A particle in a polyomino of 21 squares

· · A B · ·
C D E F G ·
H I J K L M
N O P Q R ·
S T · · U ·

A to U are unit squares. Bound the lowest eigenvalue λ of the continuum −∇² in the lettered region, with ψ = 0 on its walls. How much does λ rise when one square is removed?

Bounds, including those on each rise, are rounded outwards (lower ones down, upper ones up). Gaps and rises come from the printed bounds.

Enlarging the region lowers λ, so the enclosing 6×5 box gives λ ≥ π²(1/36 + 1/25) ≥ 0.6689. Rounding it into a disc of the same area 21 also lowers it (Faber–Krahn), so λ ≥ 2.4048²π/21 ≥ 0.8651. Along a wall-to-wall chord of length ℓ, the kinetic energy is at least π²/ℓ² per unit probability. Summed over the axis-parallel chords through a point, 1/ℓ² is 1/36 + 1/16 = 13/144 in H, I, J, K and L; 1/25 + 1/16 = 41/400 in C, D, E, F, G, N, O, P, Q and R; 1/16 + 1/4 = 5/16 in A, B, S and T; 1/36 + 1 = 37/36 in M; 1/16 + 1 = 17/16 in U. So λ ≥ 13π²/144 ≥ 0.8910.

The inscribed 5×3 rectangle CDEFGHIJKLNOPQR gives λ ≤ 34π²/225 ≤ 1.492. A better trial state mixes the normalized ground states of three rectangles, each extended by zero: u₁ on CDEFGHIJKLNOPQR (5×3, level 1.492), u₂ on ABEFJKPQ (2×4, level 3.085) and u₃ on CDHINOST (2×4, level 3.085). Where they overlap, (∫uᵢuⱼ, ∫∇uᵢ·∇uⱼ) is (0.657, 0.665) for u₁u₂; (0.406, 0.411) for u₁u₃. These are rounded to the safe side, and ψ = 10u₁ + 2u₂ + u₃ has ∫ψ² ≥ 139.4 and ∫|∇ψ|² ≤ 199.445, so λ ≤ 1.431.

Hersch's method gives each shared edge its own number p, and adds p∫ψ² over that edge to the energy on one side and −p∫ψ² on the other, which changes nothing in total. Each square then separates into intervals with these Robin coefficients at their ends (∞ at walls), and λ is at least the lowest square's level. The table gives each interval's two coefficients and its ground state, with rounded constants and coordinates measured within the square, and adds up the exact levels, each rounded down.

square | x ends: ground state | y ends: ground state | level ≥
A | (∞, 0.11): sin(1.64x) | (−1.45, ∞): sinh(1.22(1−y)) | 2.682 − 1.478 = 1.204
B | (−0.11, ∞): sin(1.50(1−x)) | (−1.33, ∞): sinh(1.03(1−y)) | 2.242 − 1.058 = 1.184
C | (∞, −0.91): sin(0.515x) | (−0.67, ∞): sin(0.963(1−y)) | 0.265 + 0.927 = 1.192
D | (0.91, −0.64): sinh(0.536x + 0.68) | (−0.45, ∞): sin(1.22(1−y)) | −0.288 + 1.479 = 1.191
E | (0.64, 0.12): cos(0.813x − 0.67) | (−0.3, 1.45): sin(0.715(1−y) + 0.46) | 0.661 + 0.511 = 1.172
F | (−0.12, 1.1): cos(0.795x + 0.15) | (−0.25, 1.33): sin(0.738(1−y) + 0.51) | 0.632 + 0.544 = 1.176
G | (−1.1, ∞): sinh(0.553(1−x)) | (−0.45, ∞): sin(1.22(1−y)) | −0.307 + 1.479 = 1.172
H | (∞, −0.88): sin(0.593x) | (0.25, 0.67): cos(0.906y − 0.27) | 0.351 + 0.820 = 1.171
I | (0.88, −0.22): cos(0.617x − 0.96) | (0.4, 0.45): cos(0.890y − 0.42) | 0.380 + 0.792 = 1.172
J | (0.22, 0.17): cos(0.614x − 0.34) | (0.57, 0.3): cos(0.893y − 0.57) | 0.377 + 0.796 = 1.173
K | (−0.17, 0.72): cos(0.600x + 0.28) | (0.66, 0.25): cos(0.902y − 0.63) | 0.359 + 0.813 = 1.172
L | (−0.72, 2.96): sin(0.249(1−x) + 0.084) | (0.82, 0.45): cos(1.06y − 0.66) | 0.062 + 1.123 = 1.185
M | (−2.96, ∞): sinh(2.94(1−x)) | (∞, ∞): sin(πy) | −8.665 + 9.869 = 1.204
N | (∞, −0.71): sin(0.906x) | (0.91, −0.25): sin(0.594y + 0.58) | 0.821 + 0.352 = 1.173
O | (0.71, 0.15): cos(0.862x − 0.69) | (1.71, −0.4): sin(0.657y + 0.37) | 0.742 + 0.431 = 1.173
P | (−0.15, 0.17): sinh(0.0739(1−x) + 0.47) | (∞, −0.57): sin(1.09y) | −0.006 + 1.184 = 1.178
Q | (−0.17, 0.5): cos(0.469x + 0.35) | (∞, −0.66): sin(0.976y) | 0.220 + 0.953 = 1.173
R | (−0.5, ∞): sin(1.17(1−x)) | (2.96, −0.82): sinh(0.410y + 0.14) | 1.358 − 0.169 = 1.189
S | (∞, −0.67): sin(0.963x) | (∞, −0.91): sin(0.515y) | 0.927 + 0.265 = 1.192
T | (0.67, ∞): sin(1.91(1−x)) | (∞, −1.71): sinh(1.57y) | 3.642 − 2.457 = 1.185
U | (∞, ∞): sin(πx) | (∞, −2.96): sinh(2.94y) | 9.869 − 8.665 = 1.204

Hence λ ≥ 1.171, set by H. Subdividing tightens this. Each row below uses the optimal p on its grid for the lower bound, and Rayleigh–Ritz with piecewise biquadratic functions for the upper one. Graded parts grow as 1:3:5:… from both ends.

parts per side | numbers p | functions | lower | upper | gap/upper | time
1 | 30 | 61 | 1.176 | 1.257 | 6.4% | 9 ms
2 equal | 144 | 289 | 1.206 | 1.249 | 3.4% | 20 ms
4 equal | 624 | 1249 | 1.225 | 1.245 | 1.6% | 70 ms
8 equal | 2592 | 5185 | 1.2351 | 1.2436 | 0.68% | 0.4 s
8 graded | 2592 | 5185 | 1.2384 | 1.2429 | 0.36% | 0.3 s
16 graded | 10560 | 21121 | 1.2414 | 1.2428 | 0.11% | 1.5 s

The certificate's 1.171 closes 80% of the gap between the chords' 0.8910 and the upper bound 1.2428.

Removing a square can only raise λ. The same method encloses the new level, here for seven of the squares, favouring the well-occupied ones, beside the (uncertified) probability that each held before. Rises are measured from [1.2414, 1.2428].

removed | probability | lower | upper | rise
D | 4.5% | 1.637 | 1.642 | 31% to 33%
E | 11% | 2.045 | 2.051 | 64% to 66%
I | 13% | 1.800 | 1.805 | 44% to 46%
J | 20% | 2.843 | 2.850 | 128% to 130%
K | 14% | 1.872 | 1.876 | 50% to 52%
L, which cuts off M | 3.3% | 1.447 | 1.450 | 16% to 17%
P | 6.1% | 1.858 | 1.865 | 49% to 51%